A sum of squares for the XY model in a field on an infinite chain of period two

Each site has a spin ½ with Pauli matrices X, Y, Z, and a string is a product of these. H is the sum of h over all shifts of the site numbers by multiples of 2. Enclose the ground-state energy per cell, e₀, for
  h = 2X₁X₂ − X₂X₃ + 2Y₁Y₂ − 2Y₂Y₃ − 4Z₁ − 2Z₂

Bounds are rounded outwards (lower ones down, upper ones up). Unless stated otherwise, percentages come from the rounded numbers as printed.

Giving each term its own lowest eigenvalue, e₀ ≥ −13. The aim is to write the energy as a constant plus squares A†A, whose means cannot be negative. H is unchanged by shifts. Average the ground state over them, and write ≃ between operators that then have equal means. In A†A, two strings with real coefficients leave a cross term only if they commute, and a relative factor i reverses that. Take
  A₁ = 7 + 10X₁X₂ − 2Y₂Y₃ − 8Z₂ + 10iY₁X₂ + 2iY₂X₃
    A₁†A₁ = 321 + 140X₁X₂ − 28Y₂Y₃ − 112Z₂ − 200Z₁ − 40X₁Z₂X₃ − 40Y₁Z₂Y₃ − 8Z₃ + 160Y₁Y₂ − 32X₂X₃ ≃ 321 + 140X₁X₂ − 28Y₂Y₃ − 112Z₂ − 208Z₁ − 40X₁Z₂X₃ − 40Y₁Z₂Y₃ + 160Y₁Y₂ − 32X₂X₃
  A₂ = 6 − 2X₂X₃ − 3Y₂Y₃ − 2Z₂ − 3Z₃
    A₂² = 62 − 24X₂X₃ − 36Y₂Y₃ − 24Z₂ − 36Z₃ ≃ 62 − 24X₂X₃ − 36Y₂Y₃ − 24Z₂ − 36Z₁
  A₃ = 2 − 5Z₃ − 3iY₂X₃ − iY₃X₄ + 2iY₁Z₂X₃ − 2iY₃Z₄X₅
    A₃†A₃ = 47 − 20Z₃ − 30Y₂Y₃ + 10X₃X₄ + 20Y₁Z₂Y₃ + 20X₃Z₄X₅ ≃ 47 − 20Z₁ − 30Y₂Y₃ + 10X₁X₂ + 20Y₁Z₂Y₃ + 20X₁Z₂X₃
Let W = A₁†A₁ + 2A₂² + 2A₃†A₃, and compare it with the energy term by term:
operator | coefficient in W | in 80h
X₁X₂ | 140 + 2·10 = 160 | 160
X₂X₃ | −32 + 2·(−24) = −80 | −80
Y₁Y₂ | 160 | 160
Y₂Y₃ | −28 + 2·(−36) + 2·(−30) = −160 | −160
Z₁ | −208 + 2·(−36) + 2·(−20) = −320 | −320
Z₂ | −112 + 2·(−24) = −160 | −160
X₁Z₂X₃ | −40 + 2·20 = 0 | 0
Y₁Z₂Y₃ | −40 + 2·20 = 0 | 0
1 | 321 + 2·62 + 2·47 = 539 | 0
So 80h ≃ W − 539. As ⟨W⟩ ≥ 0, e₀ ≥ −6.7375.

For an upper bound, take these blocks side by side (unnormalized, with Z = 1 on ↑), repeated every four sites:
  7|↑↑⟩ − 4i|↑↓⟩ + 3i|↓↑⟩ + |↓↓⟩ on sites 1 and 2, with ⟨X₁⟩ = ⟨X₂⟩ = 0, ⟨Y₁⟩ = 2/3, ⟨Z₁⟩ = 11/15, ⟨Y₂⟩ = −62/75, ⟨Z₂⟩ = 41/75, ⟨X₁X₂⟩ = −2/15, ⟨Y₁Y₂⟩ = −38/75
  7|↑↑⟩ + 4i|↑↓⟩ − 3i|↓↑⟩ + |↓↓⟩ on sites 3 and 4, with ⟨X₃⟩ = ⟨X₄⟩ = 0, ⟨Y₃⟩ = −2/3, ⟨Z₃⟩ = 11/15, ⟨Y₄⟩ = 62/75, ⟨Z₄⟩ = 41/75, ⟨X₃X₄⟩ = −2/15, ⟨Y₃Y₄⟩ = −38/75
A term's mean is the product of its parts' means in the blocks. The terms of h and of its shift by 2 give e₀ ≤ [2·(−2/15) + 2·(−38/75) − 2·(−62/75)·(−2/3) − 4·(11/15) − 2·(41/75) + 2·(−2/15) + 2·(−38/75) − 2·(62/75)·(2/3) − 4·(11/15) − 2·(41/75)]/2 = −1442/225 ≤ −6.4088.

Hence −6.7375 ≤ e₀ ≤ −6.4088, a gap of 5.1% of the trial energy's depth below the spectrum's mean (at 0). A ring of 12 sites gives −6.463 (uncertified). Of the unrounded lower bound's slack in that ring, in shares rounded to add up, the squares in turn hold 15%, 24%, 61%.